How much charge puts SH¹⁶⁺'s 2pπ level at −28.125?

An electron in ℝ³ has H = −½Δ − λ(16/r_A + 1/r_B) in atomic units, with A and B fixed 0.4 apart. 2pπ is the lowest level with axial angular momentum 1. We enclose the coupling λ at which its energy is −28.125.

Bounds are rounded outwards (lower ones down, upper ones up), and the denominator ⟨P·WP⟩ is rounded down. Gaps come from the printed bounds.

Put ξ = (r_A+r_B)/0.4, η = (r_B−r_A)/0.4 and ψ = (x+iy)e^(−1.5ξ)P(ξ,η), with AB along z. Times 2r_Ar_B, the equation becomes LP = λWP, with W = 6.8ξ + 6η ≥ 0.8 and
LP = −(ξ²−1)(P_ξξ − 3P_ξ) − 4ξ(P_ξ − 1.5P) − (1−η²)(P_ηη − 2.25P) + 4ηP_η.
L is symmetric for the weight [(ξ²−1)(1−η²)]e^(−3ξ), under which ξ and η are independent, with ⟨ξ⟩ = 7/4, ⟨ξ²⟩ = 10/3, ⟨η²⟩ = 1/5, ⟨η⁴⟩ = 3/35, ⟨η⁶⟩ = 1/21, ⟨η⁸⟩ = 1/33, ⟨η¹⁰⟩ = 3/143 and ⟨η¹²⟩ = 1/65.

λ is the lowest eigenvalue of this problem, and Temple's bound needs a floor ρ under the second. The values of 1/λ are the eigenvalues of the attraction relative to −½Δ + 28.125. For one charge Z they are (2/15)Z times 1/2 (once), 1/3, 1/4, …, from hydrogen's levels at m = 1. By Weyl's inequality, the sum's second is at most A's second plus B's first. So 1/λ₂ ≤ (32/15)(1/3) + (2/15)(1/2), and ρ = 9/7 will do. Adding the two top ones already gives λ ≥ 15/17.

L acts as
L(1) = 2.25 + 6ξ − 2.25η²,
L(η) = 6.25η + 6ξη − 2.25η³,
L(η²) = −2 + 12.25η² + 6ξη² − 2.25η⁴,
L(η³) = −6η + 20.25η³ + 6ξη³ − 2.25η⁵,
L(η⁴) = −12η² + 30.25η⁴ + 6ξη⁴ − 2.25η⁶,
so P = 8 + 11η + 8η² + 4η³ + η⁴ has LP = 2 + 48ξ + 44.75η + 66ξη + 68η² + 48ξη² + 56.25η³ + 24ξη³ + 12.25η⁴ + 6ξη⁴ − 9η⁵ − 2.25η⁶ and WP = 54.4ξ + 48η + 74.8ξη + 66η² + 54.4ξη² + 48η³ + 27.2ξη³ + 24η⁴ + 6.8ξη⁴ + 6η⁵.
Then ⟨P·LP⟩/⟨P·WP⟩ ≈ 1724.182/1904.728, the mean, is between 0.90521 and 0.90522, so λ ≤ 0.90522. The residual f = LP − 0.91WP is
2 − 1.504ξ + 1.07η − 2.068ξη + 7.94η² − 1.504ξη² + 12.57η³ − 0.752ξη³ − 9.59η⁴ − 0.188ξη⁴ − 14.46η⁵ − 2.25η⁶.
Averaged over η, f² is about 9.431 − 12.62ξ + 4.586ξ², and its exact coefficients give ⟨f²⟩ ≤ 2.63. The variance is at most ⟨f²/W⟩/⟨P·WP⟩, and W ≥ 0.8 puts that under 2.63/(0.8×1904.728) ≤ 0.00173. Temple's bound, mean − variance/(ρ − mean), is λ ≥ 0.90521 − 0.00173/(9/7 − 0.90522) ≥ 0.9006.

Goerisch's device recovers what W ≥ 0.8 wastes: for any polynomial w, ⟨f²/W⟩ ≤ 2⟨fw⟩ − ⟨Ww²⟩ + ⟨(f−Ww)²⟩/0.8. From 3.29 at w = 0, the best w of degrees (0,1) in ξ and η gives 2.00 (λ ≥ 0.90245), (1,2) gives 0.908 (λ ≥ 0.90395), (1,4) gives 0.303 (λ ≥ 0.90479), (2,6) gives 0.167 (λ ≥ 0.90497) and (4,8) gives 0.150 (λ ≥ 0.90500).

At w = 0, dropping any term but the 8 from 8 + 11η + 8η² + 4η³ + η⁴ leaves only λ ≤ 1.01 without 11η, only λ ≤ 0.930 without 8η², [0.746, 0.909] without 4η³ and [0.888, 0.906] without η⁴.

Lehmann's method maximizes Temple's bound over all P of given degrees in ξ and η, still with ρ = 9/7. The small w has the same degrees as P, and the large w, which the gap refers to, one more in ξ and two more in η. Each row raises whichever degree turns out to help more.
degrees | λ ≥ (small w) | λ ≥ (large w) | λ ≤ | gap/λ | time
(0,0) | none | 0.662 | 1.034 | 41% | 1 ms
(0,1) | 0.655 | 0.882 | 0.926 | 4.9% | 2 ms
(0,2) | 0.8730 | 0.9009 | 0.9070 | 0.67% | 3 ms
(0,3) | 0.90047 | 0.90449 | 0.90528 | 0.087% | 4 ms
(0,4) | 0.90365 | 0.90497 | 0.90520 | 0.025% | 5 ms
(1,4) | 0.904949 | 0.905099 | 0.905143 | 0.0049% | 20 ms
(1,5) | 0.905034 | 0.905119 | 0.905140 | 0.0023% | 20 ms
(2,5) | 0.9051225 | 0.9051347 | 0.9051381 | 0.00038% | 60 ms
(3,5) | 0.9051331 | 0.9051368 | 0.9051380 | 0.00013% | 0.1 s

By scaling, charges 16 and 1 at the distance 0.4λ have the energy (−28.125)/λ². By the virial theorem, distance times energy falls as they part, so SH¹⁶⁺ at 0.4 has 2pπ below (−28.125)/0.905138 ≤ −31.07.